Intermediate Hamiltonians for the attractive Hellmann potential

In the continuum in three dimensions, H = −½∇² + V(r) in atomic units, with V(r) = −(1 + 10e^(−5r))/r. Bound the lowest level E with ℓ = 0 and with ℓ = 1, by splitting off a solvable Coulomb Hamiltonian H₀ and projecting the rest on N functions. Errors, in brackets, are relative to the binding energy.

Bounds are rounded outwards (lower ones down, upper ones up), and the Sturmians' κ and Z in the safe direction. Errors come from the printed numbers.

Write H = H₀ + W with W > 0. By Cauchy–Schwarz, W ≥ Σ|i⟩(B⁻¹)ᵢⱼ⟨j| for any N functions, where Bᵢⱼ = ⟨i|1/W|j⟩. Bazley takes H₀'s lowest eigenstates, so the levels are bounded below by those of an N×N matrix, but capped at the first level of H₀ that is left out. Ritz's upper bound uses ⟨i|W|j⟩ in place of B⁻¹. Integrals and eigenvalues are enclosed in interval arithmetic, and errors are measured from the middle of a validated node count's interval. The tables give that matrix's lowest eigenvalue, the cap, and the resulting bounds.

For ℓ = 0, −24.1151674 < E < −24.1151672, and the next level is between −0.3852 and −0.3851. The base potential −11/r leaves W = 10(1 − e^(−5r))/r. H₀'s levels begin −60.5, −121/8 and −121/18, and its first two reduced radial functions are r e^(−11r) and (1 − 11r/2)r e^(−11r/2). In the first, ⟨1/W⟩ ≈ 0.02782621, whose inverse 35.9373 replaces ⟨W⟩ = 26950/729 ≈ 36.9684. For N = 2, with normalized functions, B ≈ [[0.0278262, −0.00348519], [−0.00348519, 0.0593563]] and B⁻¹ ≈ [[36.2036, 2.12575], [2.12575, 16.9722]].
N | matrix's lowest | cap | lower | Ritz | lower, next level
1 | −24.563 | −121/8 | −24.57 (1.9%) | −23.53 (2.4%) | −15.2 (3850%)
2 | −24.468 | −121/18 | −24.47 (1.5%) | −23.89 (0.93%) | −6.73 (1650%)
3 | −24.445 | −121/32 | −24.45 (1.4%) | −23.93 (0.77%) | −3.79 (884%)
4 | −24.436 | −2.42 | −24.44 (1.3%) | −23.95 (0.68%) | −2.42 (528%)
6 | −24.429 | −121/98 | −24.43 (1.3%) | −23.96 (0.64%) | −1.235 (221%)

Bound Coulomb states are not complete, but the Sturmians Sₙ, which are r e^(−κr) times Laguerre polynomials orthonormal in the weight 1/r, are. With a base −Z/r, they make H₀ + ½κ² diagonal, with entries κ(n + 1) − Z for n = 0, 1, …. Projecting W on Sₙ/r then proves E ≥ −½κ² if that diagonal plus B⁻¹ is positive, and no omitted entry is negative. Any Z ≥ 11 keeps W positive, and Z is taken about as large as the omitted entries allow. The Ritz column uses its own κ, at which −½κ² is its result. For N = 1, κ = 7.11 and Z = 14.1 give the entries −6.99 and 0.12, and B⁻¹ ≈ 6.99490 lifts the first to 0.0049. For N = 2, κ = 6.959 and Z = 20.8 give the entries −13.841, −6.882 and 0.077. Then B ≈ [[0.07108947, 0.009642105], [0.009642105, 0.06490398]], and the sum [[0.515050, −2.13273], [−2.13273, 8.84221]] has determinant 0.0056.
N | κ | Z | lower | Sturmian Ritz | time
1 | 7.11 | 14.1 | −25.3 (4.9%) | −17.7 (27%) | 70 ms
2 | 6.959 | 20.8 | −24.214 (0.41%) | −23.12 (4.1%) | 0.2 s
3 | 6.9472 | 27 | −24.132 (0.070%) | −23.95 (0.68%) | 0.3 s
4 | 6.94512 | 34 | −24.1174 (0.0093%) | −24.088 (0.11%) | 0.4 s
6 | 6.9448141 | 48 | −24.115222 (0.00023%) | −24.1141 (0.0044%) | 0.8 s
From below, two Sturmians beat the best result with six bound states.

For ℓ = 1, −0.128184 < E < −0.128183, and the next level is between −0.05667 and −0.05666. With the base −11/r, H₀'s levels begin −121/8, −121/18 and −121/32, and its first two reduced radial functions are r²e^(−11r/2) and (1 − 11r/6)r²e^(−11r/3). In the first, ⟨1/W⟩ ≈ 0.0516188, whose inverse 19.3728 replaces ⟨W⟩ = 2799225/131072 ≈ 21.3564. For N = 2, with normalized functions, B ≈ [[0.05161883, −0.01413616], [−0.01413616, 0.1151219]] and B⁻¹ ≈ [[20.0469, 2.46162], [2.46162, 8.98871]].
N | matrix's lowest | cap | lower | Ritz | lower, next level
1 | 4.248 | −121/18 | −6.73 (5150%) | 6.24 (4970%) | −6.73 (11800%)
2 | 0.7973 | −121/32 | −3.79 (2860%) | 1.03 (904%) | −3.79 (6590%)
3 | 0.1111 | −2.42 | −2.42 (1790%) | 0.168 (231%) | −2.42 (4170%)
4 | −0.0664 | −121/72 | −1.69 (1220%) | −0.052 (59%) | −1.69 (2880%)
6 | −0.12581 | −121/128 | −0.946 (638%) | −0.1250 (2.5%) | −0.946 (1570%)
The cap sets the lower bound on E at N = 1, 2, 3, 4 and 6.

With Sturmians, the entries are κ(n + 2) − Z. For N = 1, κ = 3.67 and Z = 11 give the entries −3.66 and 0.01, and B⁻¹ ≈ 8.46515 lifts the first to 4.8. For N = 2, κ = 2.75 and Z = 11 give the entries −5.5, −2.75 and 0. Then B ≈ [[0.1101217, 0.01078046], [0.01078046, 0.1142286]], and the sum [[3.66554, −0.865009], [−0.865009, 6.08601]] has determinant 22.
N | κ | Z | lower | Sturmian Ritz | time
1 | 3.67 | 11 | −6.74 (5160%) | −0.1269 (1.0%) | 90 ms
2 | 2.75 | 11 | −3.79 (2860%) | −0.1270 (0.92%) | 0.2 s
3 | 2.2 | 11 | −2.42 (1790%) | −0.1271 (0.85%) | 0.4 s
4 | 1.84 | 11 | −1.70 (1230%) | −0.12720 (0.77%) | 0.6 s
6 | 1.375 | 11 | −0.946 (638%) | −0.12741 (0.60%) | 0.9 s
From below, these Sturmians don't beat the best result with six bound states.